Forces and potentials from energy bounds for ¹A₁, ³T₂ and ¹T₂ in two electrons on charges 1/2, 3/2, 3/2, 3/2 and 3/2 (centred tetrahedron, R = 1.5 bohr)

Two electrons move in the continuum around fixed point charges: X(2), X(3), X(4) and X(5) form a regular tetrahedron, at a distance R from X(1) at its centre, where R = 1.5. In atomic units Ĥ = h₁ + h₂ + 1/r₁₂, with h = −∇²/2 − (1/2)/r_X(1) − (3/2)/r_X(2) − (3/2)/r_X(3) − (3/2)/r_X(4) − (3/2)/r_X(5). Energies omit the Coulomb energy among the centres, 4·(3/4)/1.5 + 6·(9/4)/2.4495 ≈ 7.511. The point group is Td, with X(1) at (0, 0, 0) and X(2) at (0.87, 0.87, 0.87) and the others placed by symmetry. In each of the sectors ¹A₁ (totally symmetric), ³T₂ (transforming like z) and ¹T₂, the levels are E₀ ≤ E₁ ≤ …, with each multiplet counted once. What does an enclosure of E₀ prove about the exact state?

Bounds are rounded outwards (lower ones and ρ down, upper ones up), and the factor 2λ + 2c − s is rounded up. Relative widths come from the printed numbers.

Certified lower bounds on the levels of h include −3.843 (1a₁), −3.142 (1t₂), −2.172 (2a₁), −2.050 (2t₂) and −1.549 (3t₂). Their sums bound the levels of Ĥ, as the repulsion is positive. Bazley's projection, 1/r₁₂ ≥ (Q r₁₂ Q)⁻¹ with Q spanned by the pairs of 33 orbitals, restores part of it:

sector | some low configurations without repulsion | Bazley's E₀ ≥ | Bazley's E₁ ≥
¹A₁ | (1a₁)² −7.686, (1t₂)² −6.284, 1a₁ 2a₁ −6.015 | −7.047 | −5.590
³T₂ | 1a₁ 1t₂ −6.985, 1a₁ 2t₂ −5.893, 1a₁ 3t₂ −5.392 | −6.521 | −5.448
¹T₂ | 1a₁ 1t₂ −6.985, (1t₂)² −6.284, 1a₁ 2t₂ −5.893 | −6.366 | −5.664

A normalized ψ of K correlated Gaussians has λ = ⟨Ĥ⟩ and r = (Ĥ − λ)ψ. Even with half its kinetic energy, h is certified to stay above −5.2. So with T the electrons' kinetic energy and any s > 0, Ĥ + c ≥ (T + s)/2 for c = 10.4 + s/2. Given ρ ≤ E₁ and μ ≥ ⟨r|(Ĥ + c)⁻¹|r⟩, the weighted Temple inequality bounds λ − E₀ by ε = μ(ρ + c)/(ρ − λ). Where Bazley's bound on E₀ is closer, ε is the distance to that. The part χ of ψ orthogonal to the exact state lies above ρ and has ⟨χ|Ĥ − E₀|χ⟩ ≤ ε, so ‖χ‖² ≤ b = ε/(ρ − λ) and ⟨χ|T|χ⟩ ≤ τ = 2ε + (2λ + 2c − s)b. By hydrogen's inequality ⟨χ|1/r|χ⟩ ≤ ‖χ‖‖∇χ‖, its 1/r₁₂ is at most √(bτ), and its Σ1/r over both electrons twice that. For an operator A ≥ 0, √⟨A⟩ obeys the triangle inequality, so the exact mean lies between the two values (√⟨ψ|A|ψ⟩ ± √⟨χ|A|χ⟩)², once the larger is divided by 1 − b. Each step is rounded outwards, with μ covering the rounding of λ, and each ± has one more unit in its last digit for the rounding of the root before it. Each Σ1/r is averaged over equivalent centres.

¹A₁ has ρ = −5.59, s = 2 and c = 11.4. Some smaller bases give:

K | λ | μ | ε | b | τ | √(T in ψ) ± √τ | exact T
8 | −7.0227 | 0.00986 | 0.0243 | 0.0170 | 0.164 | 1.302 ± 0.406 | [0.8, 3.0]
16 | −7.02652 | 0.00167 | 0.00676 | 0.00471 | 0.0454 | 1.306 ± 0.215 | [1.1, 2.4]
32 | −7.027075 | 0.000199 | 0.000805 | 0.000561 | 0.00540 | 1.3059 ± 0.0736 | [1.51, 1.91]

At K = 64 (86 s), λ = −7.0271437 and μ = 1.84×10⁻⁵. Rounding up, ε = 0.0000744, b = 0.0000744/1.4371437 = 5.18×10⁻⁵, τ = 2·0.0000744 + 6.75·5.18×10⁻⁵ = 0.000499 and √(bτ) = 0.000161.

A | mean in ψ | its root ± √(bound in χ) | exact mean | relative width
T | 1.70556 | 1.3060 ± 0.0225 | [1.64, 1.77] | 7.6%
1/r₁₂ | 0.59599 | 0.7720 ± 0.0128 | [0.576, 0.616] | 6.7%
Σ1/r_X(1) | 1.90381 | 1.3798 ± 0.0181 | [1.854, 1.955] | 5.3%
Σ1/r_X(2) | 1.39613 | 1.1816 ± 0.0181 | [1.353, 1.440] | 6.2%

³T₂ has ρ = −5.448, s = 2 and c = 11.4. Some smaller bases give:

K | λ | μ | ε | b | τ | √(T in ψ) ± √τ | exact T
16 | −6.5088 | 0.00222 | 0.0122 | 0.0116 | 0.115 | 1.551 ± 0.341 | [1.4, 3.7]
32 | −6.50964 | 0.000337 | 0.00189 | 0.00179 | 0.0178 | 1.551 ± 0.135 | [2.00, 2.85]
64 | −6.509756 | 4.93×10⁻⁵ | 0.000277 | 0.000261 | 0.00259 | 1.5515 ± 0.0510 | [2.25, 2.57]

At K = 128 (120 s), λ = −6.5097731 and μ = 8.16×10⁻⁶. Rounding up, ε = 0.0000458, b = 0.0000458/1.0617731 = 4.32×10⁻⁵, τ = 2·0.0000458 + 7.79·4.32×10⁻⁵ = 0.000429 and √(bτ) = 0.000137.

A | mean in ψ | its root ± √(bound in χ) | exact mean | relative width
T | 2.40709 | 1.5515 ± 0.0209 | [2.34, 2.48] | 5.8%
1/r₁₂ | 0.45924 | 0.6777 ± 0.0119 | [0.443, 0.476] | 7.2%
Σ1/r_X(1) | 1.64282 | 1.2817 ± 0.0167 | [1.600, 1.686] | 5.2%
Σ1/r_X(2) | 1.42578 | 1.1941 ± 0.0167 | [1.386, 1.467] | 5.7%

¹T₂ has ρ = −5.664, s = 2 and c = 11.4. Some smaller bases give:

K | λ | μ | ε | b | τ | √(T in ψ) ± √τ | exact T
16 | −6.3333 | 0.00545 | 0.0327 | 0.0489 | 0.464 | 1.569 ± 0.683 | [0.7, 5.4]
32 | −6.33533 | 0.00109 | 0.00932 | 0.0139 | 0.132 | 1.569 ± 0.365 | [1.4, 3.8]
64 | −6.33570 | 0.000129 | 0.00111 | 0.00166 | 0.0158 | 1.569 ± 0.127 | [2.07, 2.89]

At K = 128 (120 s), λ = −6.335741 and μ = 1.70×10⁻⁵. Rounding up, ε = 0.000146, b = 0.000146/0.671741 = 0.000218, τ = 2·0.000146 + 8.13·0.000218 = 0.00207 and √(bτ) = 0.000672.

A | mean in ψ | its root ± √(bound in χ) | exact mean | relative width
T | 2.46211 | 1.5691 ± 0.0456 | [2.32, 2.61] | 12%
1/r₁₂ | 0.55634 | 0.7459 ± 0.0261 | [0.518, 0.597] | 14%
Σ1/r_X(1) | 1.63194 | 1.2775 ± 0.0368 | [1.53, 1.73] | 12%
Σ1/r_X(2) | 1.42304 | 1.1929 ± 0.0368 | [1.33, 1.52] | 13%

The total energy E is E₀ ∈ [λ − ε, λ] plus the centres' own [7.5113, 7.5114]. The virial theorem gives the force on a uniform stretch, −R dE/dR = E + ⟨T⟩:

state | E | E + ⟨T⟩ | dE/dR | the frame tends to
¹A₁ | [0.4840, 0.4843] | [2.1240, 2.2543] | [−1.503, −1.416] | expand
³T₂ | [1.0014, 1.0017] | [3.3414, 3.4817] | [−2.322, −2.227] | expand
¹T₂ | [1.1754, 1.1757] | [3.4954, 3.7857] | [−2.53, −2.33] | expand

The exact means are ordered (with overlapping ones in braces) as follows.
T: ¹A₁ < {¹T₂, ³T₂}
1/r₁₂: ³T₂ < {¹T₂, ¹A₁}
Σ1/r_X(1): {¹T₂, ³T₂} < ¹A₁
Σ1/r_X(2): {¹T₂, ¹A₁, ³T₂}